Enclosing the natural occupation numbers of CH₂CHCHCHCHCHCHNH

C₇H₉N is the planar all-trans zigzag CH₂–CH–CH–CH–CH–CH–CH–NH, numbered 1 to 8 in that order. Its chain bonds lie in the yz plane at ±30° to +y, with the even atoms towards +z, and all its angles are 120°, with the zigzag continued by the H on N8. It has C1–C2 = 1.35, C2–C3 = 1.45, C3–C4 = 1.36, C4–C5 = 1.45, C5–C6 = 1.36, C6–C7 = 1.46, C7–N8 = 1.28, C–H = 1.09 and N–H = 1.01 Å. Ĥ is the Coulomb Hamiltonian of 8 π electrons (50 more are frozen) in 8 orbitals: π₁² π₂² π₃² π₄² of Hartree–Fock (RHF) in cc-pVDZ, and the 4 virtual π combinations closest to the STO-3G space. Its rounded integrals define a finite-basis problem, not the continuum one. Energies are in mEh, with totals counted from E(RHF) = −324.718 Eh. The Fock levels are π₁ −488 (19% each on C6 and C7), π₂ −451 (20% each on C3 and N8), π₃ −381, π₄ −286 (21% on C6), π₅ 145 (19% on C3), π₆ 257, π₇ 355 and π₈ 417. Percentages are uncertified weights of orbitals on atoms and, below, of vectors in excitations i → a of the RHF determinant (only the largest are listed).

ψ is the lowest of 1764 ¹A′ states (in Cs), and n₁ ≥ … ≥ n₈ are the eigenvalues of its spin-summed one-electron density matrix. Given sharp floors L under its energy and β under the next level, bound them from the energies E and occupations of trial states φ: Ritz vectors in the Hartree–Fock determinant's Krylov spaces. Bounds are rounded outwards. Widths are taken from the printed bounds; other table entries, intermediate steps and diagnostics use unrounded values.

As an exception, sums of occupations come from their rounded bounds. The margin (±) from Weyl's inequality is rounded up.

The second ¹A′ level (24% π₄² → π₅²), rounded down, is β = 164. A verified Cholesky factorization of Ĥ − β plus a rank-one term proves that only ψ lies below it (this step needs the whole matrix, and is not timed below). A converged Temple bound gives L ≈ −104.1902. By Eckart, the angle between φ and ψ has sin²θ ≤ (E − L)/(β − L). Half of any orbital's occupation is a probability, sin²α, and no measurement separates two states by more than their angle, so α moves by at most θ. By min–max this holds for each n_k.

Krylov 4 lies 0.98632 above L, so θ ≤ arcsin √(0.98632/268.190) ≈ 0.06069. Its n₅ = 0.1076 has α = 0.2341, so ψ's lies between 2 sin²(0.2341 − θ) and 2 sin²(0.2341 + θ), in [0.059, 0.169]. Its n₄ = 1.9033 has α = 1.3491, so ψ's lies between 2 sin²(1.3491 − θ) and 2 sin²(1.3491 + θ), in [1.844, 1.949]. Weyl's inequality with the trace distance gives only n₅ = 0.1076 ± 0.122, which does not even prove it positive. The last column divides by the uncertified true n₅ = 0.121.
φ | dimension | ms to find φ | E − L | θ ≤ | true θ (uncertified) | n₄ of φ | of ψ | n₅ of φ | of ψ | width/n₅
RHF | 1 | <0.1 | 104 | 0.673 | 0.39 | 2 | [1.222, 2] | 0 | [0, 0.778] | 6.4
Krylov 2 | 2 | 17 | 14.9 | 0.238 | 0.15 | 1.9429 | [1.685, 2] | 0.0605 | [0, 0.322] | 2.7
Krylov 4 | 4 | 23 | 0.986 | 0.0607 | 0.044 | 1.9033 | [1.844, 1.949] | 0.1076 | [0.059, 0.169] | 0.91
Krylov 6 | 6 | 36 | 0.104 | 0.0197 | 0.015 | 1.8917 | [1.873, 1.909] | 0.1188 | [0.100, 0.139] | 0.32
Krylov 8 | 8 | 54 | 0.0158 | 0.00767 | 0.0063 | 1.8894 | [1.882, 1.897] | 0.1201 | [0.112, 0.128] | 0.13
Krylov 12 | 12 | 74 | 0.000225 | 0.000917 | 0.00065 | 1.8888 | [1.8879, 1.8896] | 0.1208 | [0.1199, 0.1217] | 0.015

With Krylov 12's θ ≤ 0.000917:
occupation | φ's natural orbital | in φ | α | in ψ
n₁ | 85% π₁ | 1.95184 | 1.41499 | [1.9512, 1.9525]
n₂ | 75% π₂ | 1.94067 | 1.39770 | [1.9400, 1.9413]
n₃ | 84% π₃ | 1.92123 | 1.37101 | [1.9205, 1.9220]
n₄ | 97% π₄ | 1.88876 | 1.33271 | [1.8879, 1.8896]
n₅ | 100% π₅ | 0.12079 | 0.24830 | [0.1199, 0.1217]
n₆ | 100% π₆ | 0.07846 | 0.19939 | [0.0777, 0.0792]
n₇ | 100% π₇ | 0.05492 | 0.16649 | [0.0543, 0.0556]
n₈ | 100% π₈ | 0.04333 | 0.14772 | [0.0427, 0.0439]

The weak occupations, from n₅ on, add up to [0.2946, 0.3004], while 8 less the others gives [0.2946, 0.3004]. Between 0.02 and 1.98, a common rule for choosing active orbitals, lie n₁ to n₈, and provably no others. Lowering L by 0.1 would widen n₅ to [0.103, 0.140], by 1 to [0.069, 0.186] and by 10 to [0.006, 0.362].

Varying C7–N8, with new orbitals, Krylov 12 gives:
C7–N8 | E − L | β − L | θ ≤ | n₄ of φ | of ψ | n₅ of φ | of ψ
1.10 Å | 0.000162 | 282 | 0.000759 | 1.8953 (π₄) | [1.8946, 1.8960] | 0.1119 (π₅) | [0.1112, 0.1127]
1.28 Å | 0.000225 | 268 | 0.000917 | 1.8888 (π₄) | [1.8879, 1.8896] | 0.1208 (π₅) | [0.1199, 0.1217]
1.40 Å | 0.000508 | 243 | 0.00145 | 1.8701 (π₄) | [1.8687, 1.8716] | 0.1398 (π₅) | [0.1382, 0.1413]
1.50 Å | 0.00126 | 217 | 0.00241 | 1.8417 (π₄) | [1.8391, 1.8444] | 0.1669 (π₅) | [0.1642, 0.1697]

So n₅ rises at each step from 1.10 Å to 1.50 Å.